Four estimates tested against bounds for the transverse-field Ising model on a hexagon

The bonds ⟨ij⟩ are 1–2, 1–6, 2–3, 3–4, 4–5, 5–6. With Pauli matrices, H = Σ J ZᵢZⱼ − Σ h Xᵢ. On which side of the lowest eigenvalue E₀ do the usual estimates from three moments of a state φ fall?
  J = 1; h = 1; φ is built from a configuration of lowest energy

Bounds are rounded outwards (lower ones down, upper ones up), while estimates and Ritz values are rounded to the nearest. Percentages come from the rounded numbers as printed.

No off-diagonal element is positive, so by Perron–Frobenius some ground state is nonnegative and has every symmetry. Up to the site permutations (1 2 3 4 5 6) and (1 3)(4 6), and flipping all spins, the amplitudes (with their weights) are ψ₁ on ↑↑↑↑↑↑ (2), ψ₂ on ↓↑↑↑↑↑ (12), ψ₃ on ↓↓↑↑↑↑ (12), ψ₄ on ↓↑↓↑↑↑ (12), ψ₅ on ↓↑↑↓↑↑ (6), ψ₆ on ↓↓↓↑↑↑ (6), ψ₇ on ↓↓↑↓↑↑ (12), ψ₈ on ↓↑↓↑↓↑ (2). The weight w counts the configurations that share an amplitude. H is symmetric for the squared norm Σ wψ², and ⟨H⟩ = Σ wψ(Hψ)/Σ wψ². On the amplitudes, H acts as
  (Hψ)₁ = 6ψ₁ − 6ψ₂
  (Hψ)₂ = −ψ₁ + 2ψ₂ − 2ψ₃ − 2ψ₄ − ψ₅
  (Hψ)₃ = −2ψ₂ + 2ψ₃ − 2ψ₆ − 2ψ₇
  (Hψ)₄ = −2ψ₂ − 2ψ₄ − ψ₆ − 2ψ₇ − ψ₈
  (Hψ)₅ = −2ψ₂ − 2ψ₅ − 4ψ₇
  (Hψ)₆ = −4ψ₃ − 2ψ₄ + 2ψ₆
  (Hψ)₇ = −2ψ₃ − 2ψ₄ − 2ψ₅ − 2ψ₇
  (Hψ)₈ = −6ψ₄ − 6ψ₈

φ = (0, 0, 0, 0, 0, 0, 0, 1) has Hφ = (0, 0, 0, −1, 0, 0, 0, −6) and H²φ = (0, 2, 0, 8, 0, 2, 2, 42). Its means of H, H² and H³ are −12/2, 84/2, −600/2, so its energy is η = −6, with variance σ² = 6 and third central moment κ = 24. In the span of φ and Hφ, the Ritz values are η + y ± √(y² + σ²) with y = κ/(2σ²), here −4 ± √(4 + 6) ≈ −7.162, −0.838, and φ's squared overlap with the lower state is p = [1 + y/√(y² + σ²)]/2 ≈ 0.816.

For any positive ψ, the lowest level is a weighted average of the entry-by-entry ratios Hψ/ψ, as the overlap of ψ with that nonnegative ground state shows. So the least ratio is a lower bound (Barta), while ⟨H⟩ is an upper bound. ψ = (3, 5, 4, 14, 8, 5, 9, 48) gives Hψ = (−12, −37, −30, −109, −62, −34, −70, −372), with ratios of about −4, −7.4, −7.5, −7.79, −7.75, −6.8, −7.78, −7.75. The least gives E₀ ≥ −109/14 ≥ −7.7858, and ⟨H⟩ = (−72 − 2220 − 1440 − 18312 − 2976 − 1020 − 7560 − 35712)/(18 + 300 + 192 + 2352 + 384 + 150 + 972 + 4608) = −1444/187 ≤ −7.7219.

Hence −7.7858 ≤ E₀ ≤ −7.7219, a gap of 3.7% of the trial energy's depth below the best unsymmetrized configuration (at −6). Numerically (uncertified) E₀ ≈ −7.7274, so the lower bound has 91% of the slack.

Set against that enclosure, the estimates from φ (with the Ritz values and p unrounded) are
  Weinstein, η − σ: −8.449, below E₀
  Temple, η − σ²/(β − η) with the upper Ritz value for β: −7.162, above E₀
  Davidson, which multiplies the lower Ritz value's gain on η by 2 − p: −7.376, above E₀
  connected moments, η − σ⁴/κ: −7.500, above E₀
Temple's formula has returned the lower Ritz value, an upper bound: it needs a β that is at most the second level.